A Landau-level droplet of eight bosons at L = 24 with contact repulsion: bounds from smaller clusters

Eight bosons in the plane are restricted to one Landau level, with orbitals of angular momentum 0, 1, 2, … and total angular momentum L = 24, which leaves 919 states. A pair of relative angular momentum m (even) has the energy V_m = 1 at m = 0 and 0 beyond. Bound the least interaction energy E.

Bounds are rounded outwards (lower ones down, upper ones up), the certificate's constant down, and the first term of each S(x) up. Gaps come from the printed numbers.

The energy is Σ V_m n_m, where n_m ≥ 0 is the mean number of pairs with that m, so conditions on the n_m bound it from below. The m of the 28 pairs sum to 8/2 times the part of L that isn't in the centre of mass, so Σ m n_m ≤ 8·24/2 = 96, a mean m ≤ 24/7. That allows n₂ = 28, so it gives only E ≥ 0.

The guiding-centre structure factor at wave number √x is a mean square. Averaged over directions, that says S(x) = 4 exp(x/2) + Σ n_m L_m(x) ≥ 0, with Laguerre's L_m. With the first term rounded up, that optimum has S(1.5) ≈ 8.47 + 28·(−0.875) ≈ −16.0. Imposing it at 19 points up to x = 5 gives 2.18, at n₀ ≈ 2.19, n₂ ≈ 17.44, n₆ ≈ 2.94 and n₈ ≈ 5.43 (rounded afterwards). The rounded certificate is V_m ≥ 0.5161 − 0.0903 m + 0.461 L_m(1.2) + 0.0221 L_m(2) for m = 0, 2, …, 24, so E ≥ 28·0.5161 − 0.0903·96 − 0.461·7.29 − 0.0221·10.88 ≥ 2.18.

Clusters give another bound. Let e_k(M) be the least energy of k particles with angular momentum M. Any k of the eight have the same energy per pair as the whole, and a mean internal M ≤ 24(k − 1)/7, so the lower convex hull of e_k over all M ≤ 24 bounds that energy. Only M near the mean are listed, but the hull also takes in the others, bounded by diagonalization or by the hull for k − 1.
k = 3, mean M ≤ 48/7: the bound on e₃(6) is already 0, so there is no gain.
k = 4, mean M ≤ 72/7: for M = 6 to 15, e₄ ≥ 1.3818, 1.3749, 0.6635, 0.6635, 0.6635, 0.6635, 0, 0, 0, 0. The hull rests on M = 8 and 12, so E ≥ (28/6)·[(3/7)·0.6635 + (4/7)·0] ≥ 1.32.
k = 5, mean M ≤ 96/7: for M = 9 to 18, e₅ ≥ 2.2579, 1.8005, 1.8005, 1.2296, 1.2296, 1.2296, 0.6294, 0.6294, 0.6294, 0.6294. The hull rests on M = 12 and 15, so E ≥ (28/10)·[(3/7)·1.2296 + (4/7)·0.6294] ≥ 2.48.
k = 6, mean M ≤ 120/7: for M = 13 to 22, e₆ ≥ 3.1281, 2.6938, 2.1429, 2.1429, 2.1429, 1.7095, 1.7095, 1.1409, 1.1409, 1.1409. The hull rests on M = 15 and 20, so E ≥ (28/15)·[(4/7)·2.1429 + (3/7)·1.1409] ≥ 3.19.
k = 7, mean M ≤ 144/7: for M = 16 to 24, e₇ ≥ 4.4471, 3.9812, 3.4194, 3.4194, 2.9656, 2.9656, 2.5902, 2.5469, 2.029. The hull rests on M = 18 and 24, so E ≥ (28/21)·[(4/7)·3.4194 + (3/7)·2.029] ≥ 3.76.

From above, the best single configuration, in the orbitals 0² 4⁶ (exponents are occupations), has n₀, n₂, …, n₁₄ ≈ 6.60, 11.34, 3.61, 2.34, 4.10, 0, 0, 0 and, from all its unrounded n_m, E ≤ 6.61. Diagonalization gives 4.05, 12.83, 3.27, 4.19, 2.61, 0.72, 0.26, 0.06 and E ≤ 4.05.
bound | largest matrix | E ≥ | gap/4.05 | time
pairs | 1 | 0.00 | 100% | –
pairs and S(x) | 1 | 2.18 | 46% | 9 ms
k = 3 | 16 | 0.00 | 100% | 10 ms
k = 4 | 54 | 1.32 | 67% | 20 ms
k = 5 | 141 | 2.48 | 39% | 30 ms
k = 6 | 532 | 3.19 | 21% | 0.2 s
k = 7 | 733 | 3.76 | 7.2% | 0.4 s

For L = 21 to 26, the best of these methods, rerun at each L, put E in [4.55, 5.04], [4.29, 4.95], [4.04, 4.54], [3.76, 4.05], [3.49, 4.05], [3.23, 3.71].